Bottom of the lowest band, from local energies, in a hexagonal lattice with space group P321

A particle in the infinite continuum has H = −∇² + V, where

V = −0.8 C₁ + 0.6 C₂
C₁ = cos(x + z) + cos(y − z) + cos(x − y − z)
C₂ = [sin(2x − y) − sin(x − 2y) − sin(x + y)] cos z

The coordinates are the phases bᵢ·r of the cell's reciprocal basis, so ∇² = ∂x² + ∂x∂y + ∂y² + 0.5∂z², with energies in units of ħ²b₁²/2m. Reciprocal vectors G = (h, j, l) have integer entries, and |G|² = h² + hj + j² + 0.5l². Bound the least energy E₀, which is measured from V's mean.

Bounds are rounded outwards (lower ones down, upper ones up). Percentages come from the printed numbers.

Term by term V ≥ −(0.8×3 + 0.6×3) = −4.2, and subdividing the cell proves V ≥ v = −2.41. To improve on E₀ ≥ −2.41, write H = (∇ + ∇S)†·(∇ + ∇S) + ε, with S real and periodic. Here ε = V + ∇²S − |∇S|² is the local energy of exp(−S). The first term is nonnegative and annihilates exp(−S), so min ε ≤ E₀ ≤ max ε (Barta).

Build S from C₁ and C₂. Each symmetrized wave C below has −∇²C = tC, so its coefficient in ∇Cᵢ·∇Cⱼ is that in CᵢCⱼ times (tᵢ + tⱼ − t)/2.

wave | t | size at most
C₁ | 1.5 | 3
C₂ | 3.5 | 3
C₃ = cos 2z | 2 | 1
C₄ = cos(2x − y) + cos(x − 2y) + cos(x + y) | 3 | 3
C₅ = cos(x − 2z) + cos(y + 2z) + cos(x − y + 2z) | 3 | 3
C₆ = [cos(2x − y) + cos(x − 2y) + cos(x + y)] cos 2z | 5 | 3
C₇ = cos(2x + 2z) + cos(2y − 2z) + cos(2x − 2y − 2z) | 6 | 3
C₈ = sin(3x − 2y) + sin(3x − y) − sin(2x − 3y) − sin(2x + y) − sin(x − 3y) − sin(x + 2y) | 7 | 6
C₉ = cos 3x + cos 3y + cos(3x − 3y) | 9 | 3
C₁₀ = sin(3x − 2y − 2z) + sin(3x − y + 2z) − sin(2x − 3y − 2z) − sin(2x + y + 2z) − sin(x − 3y + 2z) − sin(x + 2y − 2z) | 9 | 6
C₁₁ = cos(3x + 2z) + cos(3y − 2z) + cos(3x − 3y − 2z) | 11 | 3
C₁₂ = cos(3x − 2z) + cos(3y + 2z) + cos(3x − 3y + 2z) | 11 | 3
C₁₃ = cos(4x − 2y) + cos(2x − 4y) + cos(2x + 2y) | 12 | 3
C₁₄ = [cos(4x − 2y) + cos(2x − 4y) + cos(2x + 2y)] cos 2z | 14 | 3

C₁² = 3/2 + C₄ + C₅ + (1/2) C₇, so |∇C₁|² = 9/4 − (3/4) C₇
C₁C₂ = (1/4) C₈ + (1/4) C₁₀, so ∇C₁·∇C₂ = −(1/4) C₈ − (1/2) C₁₀
C₂² = 3/4 + (3/4) C₃ − (1/2) C₄ − (1/2) C₆ + (1/2) C₉ + (1/4) C₁₁ + (1/4) C₁₂ − (1/4) C₁₃ − (1/4) C₁₄, so |∇C₂|² = 21/8 + (15/8) C₃ − C₄ − (1/2) C₆ − (1/2) C₉ − (1/2) C₁₁ − (1/2) C₁₂ + (5/8) C₁₃ + (7/8) C₁₄

For S = s₁C₁ + s₂C₂, ε has mean −2.25 s₁² − 2.625 s₂², and its terms include C₁ times −0.8 − 1.5 s₁ and C₂ times 0.6 − 3.5 s₂.

The coefficients −8/15 and 6/35 would make ∇²S cancel V. Tuned for a term-by-term estimate, S = −0.33 C₁ + 0.17 C₂ gives
ε = −0.3208875 − 0.305 C₁ + 0.005 C₂ − 0.0541875 C₃ + 0.0289 C₄ + 0.01445 C₆ + 0.081675 C₇ − 0.02805 C₈ + 0.01445 C₉ − 0.0561 C₁₀ + 0.01445 C₁₁ + 0.01445 C₁₂ − 0.0180625 C₁₃ − 0.0252875 C₁₄.
The waves add up to at most 2.1243 in size, so E₀ ≥ −2.446, which is no better than v.

Tuned for the true minimum, S = −0.34 C₁ + 0.11 C₂ gives
ε = −0.2918625 − 0.29 C₁ + 0.215 C₂ − 0.0226875 C₃ + 0.0121 C₄ + 0.00605 C₆ + 0.0867 C₇ − 0.0187 C₈ + 0.00605 C₉ − 0.0374 C₁₀ + 0.00605 C₁₁ + 0.00605 C₁₂ − 0.0075625 C₁₃ − 0.0105875 C₁₄.
At (0, π/2, 0), ε ≈ −0.879, and subdivision proves −0.923 ≤ ε ≤ 0.88 everywhere.

Since min ε is concave in S, it can be maximized numerically, and then proved by subdivision. The listed waves join S in order of their terms' sizes in the last ε above. The shortfall is measured from the upper end of −0.6202 ≤ E₀ ≤ −0.6201, which Ritz's method and a Schur complement give in 476 fully symmetric functions (the ground state is positive, so it has that symmetry).

waves in S | rounded coefficients of C₁, C₂ | E₀ ≥ | relative shortfall | time
C₁ and C₂ | −0.35, 0.11 | −0.917 | 48% | 0.2 s
+ C₇, C₁₀ | −0.44, 0.14 | −0.761 | 23% | 0.6 s
+ C₄, C₈, C₁₄ | −0.44, 0.14 | −0.744 | 20% | 3.7 s
+ C₃, C₅, C₆, C₉, C₁₁, C₁₂, C₁₃ | −0.44, 0.15 | −0.696 | 12% | 0.7 s
+ 14 more from the previous row's ε | −0.47, 0.16 | −0.653 | 5.3% | 1.2 s

Second-order perturbation theory gives −0.8²×(3/2)/1.5 − 0.6²×(3/4)/3.5 ≈ −0.7171, which is provably too low, by about 16% of |E₀|.

Scale V by λ, and compare the first row's bound and relative shortfall with those of the Schur complement on the 12 functions of least t, which lowers λV among the rest to a floor proved afresh for each λ. Barta's bounds use the unrounded coefficients.

λ | E₀ at most | floor of λV | rounded coefficients in S | Barta | Schur
0.25 | −0.0443030 | −0.601 | −0.12, 0.040 | −0.0904 (104%) | −0.0443114 (0.019%)
1 | −0.6201 | −2.41 | −0.35, 0.11 | −0.917 (48%) | −0.6299 (1.6%)
4 | −5.39 | −9.61 | −0.83, 0.27 | −5.96 (11%) | −7.61 (41%)
16 | −29.58 | −38.5 | −1.8, 0.57 | −30.26 (2.3%) | −42.9 (45%)

Barta's bound is the higher only at λ = 4 and 16.